Raising a lower bound with cutting planes, one fixed square at a time: 3 electrons in 5 orbitals of LiBe at 1.90 Å

LiBe, with its nuclei 1.90 Å apart along z. We keep 3 electrons in 5 atom-centred combinations of ROHF/cc-pVDZ orbitals of the doublet, and freeze the other 4. They are 1 = s(Li), 2 = s(Be), 3 = sp(Be), 4 = px(Be), 5 = py(Be).

Let a_p and b_p remove an up and a down electron from orbital p, and E_pq = a_p†a_q + b_p†b_q. Then H = Σ h_pq E_pq + ½ Σ (pq|rs) (E_pq E_rs − δ_qr E_ps) is defined by these rounded integrals, with h_pq = h_qp and (pq|rs) = (qp|rs) = (rs|pq). Any others are set to zero. That can drop small repulsion integrals, apart from their mean field, which we add to h. With that and the rounding, this H is only a model of the active space. Energies are in millihartree.
h11 = −518, h22 = −867, h33 = −704, h44 = −740, h55 = −740, h12 = −207, h13 = 6, h23 = −22
(11|11) = 204, (11|22) = 228, (11|33) = 188, (11|44) = 208, (11|55) = 208, (22|22) = 453, (22|33) = 294, (22|44) = 377, (22|55) = 377, (33|33) = 328, (33|44) = 309, (33|55) = 309, (44|44) = 390, (44|55) = 348, (55|55) = 390
(12|12) = 7, (13|13) = 19, (14|14) = 8, (15|15) = 8, (23|23) = 24, (24|24) = 65, (25|25) = 65, (34|34) = 28, (35|35) = 28, (45|45) = 21
(11|12) = 16, (11|13) = −20, (11|23) = −9, (22|12) = 27, (22|13) = −10, (22|23) = −19, (33|12) = 16, (33|13) = 23, (33|23) = 28, (44|12) = 20, (44|13) = 9, (44|23) = 17, (55|12) = 20, (55|13) = 9, (55|23) = 17
(12|13) = −4, (12|23) = −4, (13|23) = 13, (14|24) = 13, (14|34) = 8, (15|25) = 13, (15|35) = 8, (24|34) = 23, (25|35) = 23

E₀ is the lowest energy of this finite-basis H for 3 electrons with total spin 1/2. ⟨H⟩ is linear in the moments γ_pq = ⟨E_pq⟩ and Γ(pq|rs) = ⟨E_pq E_rs⟩ − δ_qr γ_ps, the spin-free one- and two-electron reduced density matrices (RDMs). As H is real, we can take the state to be real, with γ_pq = γ_qp and Γ(pq|rs) = Γ(rs|pq) = Γ(qp|sr). Minimizing ⟨H⟩ over all values of the moments that meet a chosen set of necessary conditions is a semidefinite program, and gives a lower bound (the variational 2-RDM method, or bootstrap).

Our operators are the excitations E_pq, the triplet excitations M_pq = √6 b_p†a_q, the singlet pairs S_pq = b_q a_p + b_p a_q, the triplet pairs T_pq = √6 a_q a_p, the hole pairs S† and T†, and c_p = √2 a_p and c†. The square roots only clear fractions. Averaging a state over all directions of its spin leaves γ and Γ unchanged, so we always do so, for trial states too. Then γ and Γ determine the averages of our operators' products, through ⟨a_p†a_q⟩ = γ_pq/2, ⟨a_p†b_r†b_s a_q⟩ = [2Γ(pq|rs) + Γ(ps|rq)]/6 and ⟨a_p†a_r†a_s a_q⟩ = [Γ(pq|rs) − Γ(ps|rq)]/6, and the same with a and b exchanged.

The N-representability conditions that we impose are:
- Sum rules, two for the number of electrons and one for the total spin: Σ γ_pp = 3, Σ_r Γ(pq|rr) = 2γ_pq and Σ Γ(pq|qp) = 0.
- The square O†O has ⟨O†O⟩ ≥ 0 for every real combination O of the operators in a chosen basis, so that their moment matrix ⟨A†B⟩ is positive semidefinite. It has a block for each type of operator, and the constant 1 counts as type E. Complete blocks give the P (S, T), Q (S†, T†) and G (E, M) conditions.

For a cubic operator O, the three-body terms cancel in the anticommutator {O†, O} = O†O + OO†, which we take as its square. So ⟨{O†, O}⟩ ≥ 0 is one more condition on the same moments (Erdahl). Cubic operators in the basis get blocks of their own, with entries ⟨{A†, B}⟩. The blocks Ec and Ma hold the products E_pq c_r (spin 1/2) and M_pq a_r (spin 3/2), and if complete they give the T2 condition. Sc and Ta hold S_pq c_r (spin 1/2) and T_pq a_r (spin 3/2), and give T1. Not all are independent, as S_pq c_r + S_qr c_p + S_rp c_q = 0.

This H is small enough to diagonalize, so we do that first. To make a trial state, we take the main kets of the exact lowest state, and optimize and round their amplitudes. This trial state, which we don't normalize, gives an upper bound. In its kets, pq creates the singlet pair a_p†b_q† + a_q†b_p†, pp creates a_p†b_p†, and a lone p creates a_p†.
ψ = 200|22 3⟩ + 163|12 3⟩ + 110|11 3⟩ − 34|44 3⟩ − 34|55 3⟩ − 27|22 1⟩ + 20|44 1⟩ + 20|55 1⟩ + 19|44 2⟩ + 19|55 2⟩ − 17|33 2⟩ + 12|11 2⟩ − 11|33 1⟩ − 8|23 1⟩
Its energy is U ≈ −1728.696, and its correlation energy, counted from the determinant of its most occupied natural orbitals, is 19.2. The orbitals hold 0.73, 1.22, 0.98, 0.03 and 0.03 electrons, each rounded separately. By the gap we mean U minus the lower bound, and by a gain or loss a rise or fall of the lower bound. We also use E₀ to judge our progress and decide when to stop.

We start with every linear and quadratic operator in the basis. The bound is then −1731.314.

Instead of enlarging the basis, we now add cutting planes: single conditions ⟨{O†, O}⟩ ≥ 0, in which O has up to 4 terms with fixed coefficients. The most violated cut on a few operators is the lowest eigenvector of their moment matrix at the minimizer. We also try 1 − θ times that matrix plus θ times the trial state's, which favours an O that nearly annihilates ψ. The eigenvectors are scaled and rounded to integers.

If the square averages to −v at the minimizer and to s in ψ, then moving the minimizer a fraction v/(v + s) of the way to ψ satisfies the cut. So its gain has the ceiling gap × v/(v + s). At each step we search the cubic operators for small sets that give a violated cut, and shortlist up to ten by cheap estimates that use ψ. We make their cuts for θ = 0, 0.5, 0.8 and 0.95, and discard any that the minimizer satisfies. We try the rest by solving again, and keep the best. Those that we show or work through are picked afterwards: the winner, and a random sample that favours cuts from the same set. Choices are made before rounding, and ties or very near ties are broken arbitrarily. Gains, losses and computed bounds follow from the rounded gaps, so a very small gain or loss shows as zero. Moments, matrix entries, weights and other diagnostics are each rounded from unrounded values, so they can disagree in the last digits, or show as zero when small. Numbers are computed in floating point unless they are called proved. Proved bounds are rounded outwards, and the windows between them come from the printed numbers, as do percentages. By the minimizer we mean the optimal moments, taken near their analytic centre if they aren't unique.

The dual solution is a certificate: it writes ⟨H⟩ as the bound plus nonnegative terms, such as weighted squares. A term's slack is its value in ψ, so the slacks add up to the gap and show where the bound, or ψ, falls short. In a tight certificate, an operator's square can therefore have a large weight only if the operator nearly annihilates ψ. A certificate's split into squares isn't unique, so squares that we quote in different places can come from different splits.

Step 1. The gap is 2.618. We try 12 cuts, and show 6.
Slack in each block or other part of the certificate, leaving out any that rounds to zero: E 1.21, M 0.67, S 0.16, S† 0.50, T 0.08.
Terms with most slack, taking at most one from each block: the square of E23 + 0.79 E13 − 0.73 E22 + 1.4 + … with weight 18 has 0.9; the square of S12† + 0.72 S22† + 0.45 S11† + 0.29 S33† + … with weight 29 has 0.5.
The minimizer has γ33 = 0.969 (0.982 in ψ) and Γ(13|32) = −0.478 (−0.469 in ψ; coefficient 26 in ⟨H⟩, counting every term with this moment). For A = E32c4, B = E31c4, C = E45c5 and D = E42c2,
⟨{A†, A}⟩ = 2γ33 + Γ(22|44) + 2Γ(23|32) − Γ(33|44) = 0.8342
⟨{A†, B}⟩ = Γ(12|44) + 2Γ(13|32) = −0.9498, ⟨{B†, B}⟩ = 2γ33 + Γ(11|44) + 2Γ(13|31) − Γ(33|44) = 1.1114
⟨{A†, C}⟩ = 0, ⟨{B†, C}⟩ = 0, ⟨{C†, C}⟩ = γ44 − Γ(44|55) + Γ(55|55) = 0.0853
⟨{A†, D}⟩ = −2Γ(24|34) = 0.1662, ⟨{B†, D}⟩ = 0, ⟨{C†, D}⟩ = Γ(25|25) = −0.1459, ⟨{D†, D}⟩ = γ44 + Γ(22|22) − Γ(22|44) = 0.7454
In ψ, these entries are 0.817; −0.9312, 1.172; 0, 0, 0.068; 0.141, 0, −0.130, 0.748.
θ | O | ⟨{O†, O}⟩ | in ψ | ceiling | gain
0 | 6A + 5B − 3C − 2D | −1.2 | 1.5 | 1.16 | 0.098
0.8 | 6A + 5B − 4C − 2D | −1.1 | 1.5 | 1.11 | 0.098
0.95 | 6A + 5B − 5C − 2D | −1.0 | 1.5 | 1.05 | 0.070
0 | 13 E32c4 + 11 E31c4 − 3 E42c2 | −2.4 | 9.3 | 0.54 | 0.017
0.95 | 6 E32c5 + 5 E31c5 − 5 E54c4 − 2 E52c2 | −1.0 | 1.5 | 1.05 | 0.070
0 | M52a5 − M53a5 | −0.011 | 0 | 2.62 | 0.004
We keep the square of 6 E32c4 + 5 E31c4 − 3 E45c5 − 2 E42c2. To see why E32c4 and E31c4 go together, note that (E32c4)†|12 3⟩ = −(E31c4)†|22 3⟩ and (E32c4)†|23 1⟩ = 2 (E31c4)†|22 3⟩. In ψ, |12 3⟩, |23 1⟩ and |22 3⟩ have amplitudes 163, −8 and 200, so they cancel in the adjoint of E32c4 + 0.9 E31c4. Its square averages to 0.090 in ψ, against 0.82 for E32c4 alone.

Step 2. The gap is 2.520. We try 18 cuts, and show 6.
The minimizer has γ33 = 0.969 (0.982 in ψ) and Γ(13|31) = −0.409 (−0.390 in ψ; coefficient 19 in ⟨H⟩). For A = E32c5, B = E31c5 and C = E52c2,
⟨{A†, A}⟩ = 2γ33 + Γ(22|55) + 2Γ(23|32) − Γ(33|55) = 0.8383
⟨{A†, B}⟩ = Γ(12|55) + 2Γ(13|32) = −0.9459, ⟨{B†, B}⟩ = 2γ33 + Γ(11|55) + 2Γ(13|31) − Γ(33|55) = 1.1053
⟨{A†, C}⟩ = −2Γ(25|35) = 0.176, ⟨{B†, C}⟩ = 0, ⟨{C†, C}⟩ = γ55 + Γ(22|22) − Γ(22|55) = 0.75
In ψ, these entries are 0.8168; −0.9312, 1.172; 0.141, 0, 0.75.
θ | O | ⟨{O†, O}⟩ | in ψ | ceiling | gain
0 | 12A + 10B − 3C | −1.7 | 7.9 | 0.45 | 0.012
0.5 | 5A + 4B − C | −0.20 | 1.3 | 0.34 | 0.006
0.5 | 6 E32c5 + 5 E31c5 − 4 E54c4 − 2 E52c2 | −1.1 | 1.5 | 1.07 | 0.080
0.8 | 40 M41a2 − 7 M21a4 − 4 M31a4 − 4 M42a3 | −5.0 | 3.9 | 1.42 | 0.005
0.5 | 2 M52a5 − M53a5 | −0.025 | 0 | 2.52 | 0.021
0.95 | 27 S12c5 + 19 S22c5 + 12 S11c5 + 3 S44c5 | −13 | 1.6 | 2.24 | 0.054
We keep the square of 6 E32c5 + 5 E31c5 − 4 E54c4 − 2 E52c2. Note that (E32c5)†|12 3⟩ = −(E31c5)†|22 3⟩ and (E32c5)†|23 1⟩ = 2 (E31c5)†|22 3⟩. In ψ, |12 3⟩, |23 1⟩ and |22 3⟩ have amplitudes 163, −8 and 200, so they cancel in the adjoint of E32c5 + 0.9 E31c5. Its square averages to 0.090 in ψ, against 0.82 for E32c5 alone.

Step 3. The gap is 2.440. We try 16 cuts, and show 6.
The minimizer has Γ(22|23) = 0.088 (0.073 in ψ; coefficient −38 in ⟨H⟩) and Γ(11|23) = 0.090 (0.083 in ψ; coefficient −18 in ⟨H⟩). For A = M21a2, B = M31a2, C = M11a3 and D = M32a3,
⟨{A†, A}⟩ = 3γ22 − Γ(11|22) − 2Γ(12|21) − 3Γ(22|22) = 0.0353
⟨{A†, B}⟩ = 3γ23 − 2Γ(11|23) − Γ(12|31) − 3Γ(22|23) = −0.0540, ⟨{B†, B}⟩ = 3γ33 + Γ(11|22) − 2Γ(11|33) − Γ(12|21) − Γ(13|31) − 2Γ(22|33) − Γ(23|32) = 0.091
⟨{A†, C}⟩ = −2Γ(12|23) − Γ(13|22) = −0.140, ⟨{B†, C}⟩ = −3Γ(13|23) = 0.023, ⟨{C†, C}⟩ = 3γ11 − 3Γ(11|11) − Γ(11|33) − 2Γ(13|31) = 1.67
⟨{A†, D}⟩ = Γ(12|33) + 2Γ(13|32) = −0.040, ⟨{B†, D}⟩ = Γ(12|23) − Γ(13|22) + 3Γ(13|33) = 0.287, ⟨{C†, D}⟩ = −Γ(11|23) − 2Γ(12|31) = 0.07, ⟨{D†, D}⟩ = 3γ33 − Γ(22|33) − 2Γ(23|32) − 3Γ(33|33) = 2.78
In ψ, these entries are 0.0340; −0.0377, 0.0954; −0.1315, 0.009, 1.60; −0.019, 0.30, 0.07, 2.85.
θ | O | ⟨{O†, O}⟩ | in ψ | ceiling | gain
0 | 15A + 10B + C − D | −3.1 | 1.0 | 1.84 | 0.093
0.8 | 33A + 20B + 3C − 2D | −14 | 3.9 | 1.91 | 0.105
0.95 | 33A + 19B + 3C − 2D | −13 | 3.8 | 1.89 | 0.098
0.5 | 2 E43c4 + E44c3 | −0.026 | 0 | 2.44 | 0.009
0 | 16 S12c4 + 12 S22c4 + 7 S11c4 + 2 S55c4 | −3.4 | 1.0 | 1.89 | 0.025
0 | 16 S12c5 + 12 S22c5 + 7 S11c5 + 2 S44c5 | −3.3 | 1.0 | 1.87 | 0.023
We keep the square of 33 M21a2 + 20 M31a2 + 3 M11a3 − 2 M32a3.

Step 4. The gap is 2.335. We try 13 cuts, and show 6.
The minimizer has Γ(44|44) = 0.044 (0.034 in ψ) and Γ(24|43) = −0.001 (0.006 in ψ; coefficient 46 in ⟨H⟩). For A = M42a4 and B = M43a4,
⟨{A†, A}⟩ = 3γ44 − Γ(22|44) − 2Γ(24|42) − 3Γ(44|44) = 0.000
⟨{A†, B}⟩ = −Γ(23|44) − 2Γ(24|43) = 0.0066, ⟨{B†, B}⟩ = 3γ44 − Γ(33|44) − 2Γ(34|43) − 3Γ(44|44) = 0.003
In ψ, these entries are 0; 0, 0.
θ | O | ⟨{O†, O}⟩ | in ψ | ceiling | gain
0 | A − B | −0.010 | 0 | 2.34 | 0.002
0.95 | 8 M11a2 + 4 M31a2 − M12a3 | −0.11 | 0.44 | 0.47 | 0.004
0.95 | 22 M11a2 + 13 M31a2 − 3 M12a3 − M32a3 | −1.5 | 1.5 | 1.17 | 0.013
0.5 | M41a4 − M51a5 | −0.0057 | 0 | 2.34 | 0.003
0.5 | 16 S12c4 + 12 S22c4 + 7 S11c4 + 2 S55c4 | −5.3 | 1.0 | 1.96 | 0.029
0 | 16 S12c5 + 12 S22c5 + 7 S11c5 + 2 S44c5 | −5.4 | 1.0 | 1.97 | 0.027
We keep the square of 16 S12c4 + 12 S22c4 + 7 S11c4 + 2 S55c4. Note that (S12c4)†|12 3⟩ = −(S11c4)†|22 3⟩ and (S12c4)†|23 1⟩ = 0.5 (S11c4)†|22 3⟩. In ψ, |12 3⟩, |23 1⟩ and |22 3⟩ have amplitudes 163, −8 and 200, so they cancel in the adjoint of S12c4 + 0.83 S11c4. Its square averages to 0.12 in ψ, against 2.0 for S12c4 alone.

Step 5. The gap is 2.306. We try 12 cuts, and show 5.
The minimizer has Γ(55|55) = 0.044 (0.034 in ψ) and Γ(25|53) = −0.003 (0.006 in ψ; coefficient 46 in ⟨H⟩). For A = M51a5, B = M52a5 and C = M53a5,
⟨{A†, A}⟩ = 3γ55 − Γ(11|55) − 2Γ(15|51) − 3Γ(55|55) = −0.0013
⟨{A†, B}⟩ = −Γ(12|55) − 2Γ(15|52) = −0.004, ⟨{B†, B}⟩ = 3γ55 − Γ(22|55) − 2Γ(25|52) − 3Γ(55|55) = 0.0037
⟨{A†, C}⟩ = −Γ(13|55) − 2Γ(15|53) = 0.0018, ⟨{B†, C}⟩ = −Γ(23|55) − 2Γ(25|53) = 0.0092, ⟨{C†, C}⟩ = 3γ55 − Γ(33|55) − 2Γ(35|53) − 3Γ(55|55) = −0.001
In ψ, these entries are 0; 0, 0; 0, 0, 0.
θ | O | ⟨{O†, O}⟩ | in ψ | ceiling | gain
0 | A + B − C | −0.029 | 0 | 2.31 | 0.010
0 | 8 E55c5 − 7 E32c5 − 6 E31c5 + 3 E52c2 | −1.1 | 3.2 | 0.59 | 0.038
0 | 21 M51a2 + 8 M12a5 + 4 M32a5 − 3 M52a3 | −4.3 | 3.3 | 1.30 | 0.022
0.8 | M52a5 − M53a5 | −0.016 | 0 | 2.31 | 0.007
0 | 15 S12c5 + 12 S22c5 + 6 S11c5 + 2 S44c5 | −4.0 | 1.2 | 1.77 | 0.019
We keep the square of 8 E55c5 − 7 E32c5 − 6 E31c5 + 3 E52c2. Note that E55c5|55 3⟩ = E52c2|22 3⟩. These kets have amplitudes −34 and 200 in ψ, so they cancel in E55c5 + 0.17 E52c2. Its square averages to 0.011 in ψ, against 0.034 for E55c5 alone.

Step 6. The gap is 2.268. We try 8 cuts, and show 3.
The minimizer has Γ(55|55) = 0.045 (0.034 in ψ). For A = M51a5 and B = M52a5,
⟨{A†, A}⟩ = 3γ55 − Γ(11|55) − 2Γ(15|51) − 3Γ(55|55) = −0.0017
⟨{A†, B}⟩ = −Γ(12|55) − 2Γ(15|52) = −0.0036, ⟨{B†, B}⟩ = 3γ55 − Γ(22|55) − 2Γ(25|52) − 3Γ(55|55) = 0.002
In ψ, these entries are 0; 0, 0.
θ | O | ⟨{O†, O}⟩ | in ψ | ceiling | gain
0 | 2A + B | −0.019 | 0 | 2.27 | 0.005
0 | 7 E32c4 − 7 E44c4 + 6 E31c4 − 3 E42c2 | −0.77 | 3.2 | 0.44 | 0.052
0.8 | 2 M51a5 − M41a4 | −0.021 | 0 | 2.27 | 0.003
We keep the square of 7 E32c4 − 7 E44c4 + 6 E31c4 − 3 E42c2. Note that E44c4|44 3⟩ = E42c2|22 3⟩. These kets have amplitudes −34 and 200 in ψ, so they cancel in E44c4 + 0.17 E42c2. Its square averages to 0.011 in ψ, against 0.034 for E44c4 alone.

Step 7. The gap is 2.216. We try 11 cuts, and show 7.
The minimizer has Γ(11|13) = 0.006 (−0.006 in ψ; coefficient −40 in ⟨H⟩) and Γ(13|22) = −0.075 (−0.089 in ψ; coefficient −20 in ⟨H⟩). For A = M11a2, B = M31a2, C = M12a3 and D = M32a3,
⟨{A†, A}⟩ = 3γ11 − 3Γ(11|11) − Γ(11|22) − 2Γ(12|21) = 0.0548
⟨{A†, B}⟩ = 3γ13 − 3Γ(11|13) − Γ(12|23) − 2Γ(13|22) = −0.0555, ⟨{B†, B}⟩ = 3γ33 + Γ(11|22) − 2Γ(11|33) − Γ(12|21) − Γ(13|31) − 2Γ(22|33) − Γ(23|32) = 0.0943
⟨{A†, C}⟩ = 3Γ(11|13) + Γ(12|23) − Γ(13|22) = 0.209, ⟨{B†, C}⟩ = 3Γ(13|13) = −0.0173, ⟨{C†, C}⟩ = 3γ11 − 2Γ(11|22) − 2Γ(11|33) − Γ(12|21) − Γ(13|31) + Γ(22|33) − Γ(23|32) = 1.398
⟨{A†, D}⟩ = Γ(11|33) + 2Γ(13|31) = −0.1065, ⟨{B†, D}⟩ = Γ(12|23) − Γ(13|22) + 3Γ(13|33) = 0.30, ⟨{C†, D}⟩ = 3γ13 − Γ(12|23) − 2Γ(13|22) − 3Γ(13|33) = −0.15, ⟨{D†, D}⟩ = 3γ33 − Γ(22|33) − 2Γ(23|32) − 3Γ(33|33) = 2.78
In ψ, these entries are 0.04717; −0.04223, 0.0954; 0.1815, −0.0108, 1.415; −0.069, 0.301, −0.16, 2.85.
θ | O | ⟨{O†, O}⟩ | in ψ | ceiling | gain
0 | 20A + 13B − 3C − D | −3.8 | 1.7 | 1.53 | 0.036
0.5 | 21A + 13B − 3C − D | −4.0 | 1.5 | 1.61 | 0.041
0.95 | 22A + 13B − 3C − D | −4.2 | 1.5 | 1.63 | 0.041
0 | 2 E53c5 + E55c3 | −0.020 | 0 | 2.22 | 0.003
0.5 | 8 M11a2 + 4 M31a2 − M12a3 | −0.34 | 0.44 | 0.97 | 0.017
0.95 | M41a5 + M42a5 + M51a4 + M52a4 | −0.023 | 0 | 2.22 | 0.003
0.95 | M41a5 + M51a4 | −0.0076 | 0 | 2.22 | 0.001
We keep the square of 22 M11a2 + 13 M31a2 − 3 M12a3 − M32a3.

With 7 cuts, the bound is −1730.871 and the gap is 2.175. We stop here, because our limited search finds no candidate that gains much, though a wider one might. These are the cuts' weights in the final certificate, and what each is now worth:
step | gain when added | weight now | loss if removed now
1 | 0.098 | 0 | 0.000
2 | 0.080 | 0.008 | 0.000
3 | 0.105 | 0.012 | 0.118
4 | 0.029 | 0.0061 | 0.013
5 | 0.038 | 0.13 | 0.110
6 | 0.052 | 0.11 | 0.073
7 | 0.041 | 0.029 | 0.041
Putting the cuts' terms into the basis instead (20 more operators), so that the solver can choose the coefficients, leaves a gap of 1.916.

For comparison, we can always take the most violated cut that we find, with θ = 0. To offset the factors √6, we divide the violations in blocks Ma and Ta by 1.5 before comparing them. That gives these cuts and gaps: 6 E32c4 + 5 E31c4 − 3 E45c5 − 2 E42c2 → 2.520; 6 E32c5 + 5 E31c5 − 3 E54c4 − 2 E52c2 → 2.441; 16 S12c4 + 12 S22c4 + 7 S11c4 + 2 S55c4 → 2.416; 2 E43c4 + E44c3 → 2.407; 2 E53c5 + E55c3 → 2.392; 15 M21a2 + 10 M31a2 + M11a3 − M32a3 → 2.314; 15 S12c5 + 12 S22c5 + 6 S11c5 + 2 S44c5 → 2.295. After as many cuts, the search above had 2.175.

Completing every cubic block would leave a gap of 0.195.

The sum-of-squares certificate for the conditions that we chose, rounded to rational numbers and verified in exact arithmetic, proves E₀ ≥ −1730.871.

With the trial state, we have proved −1730.871 ≤ E₀ ≤ −1728.695, a window of 2.176, or 11% of ψ's correlation energy. Our earlier diagonalization gave E₀ ≈ −1728.703, so the lower bound is off by 2.168 and the upper by 0.008.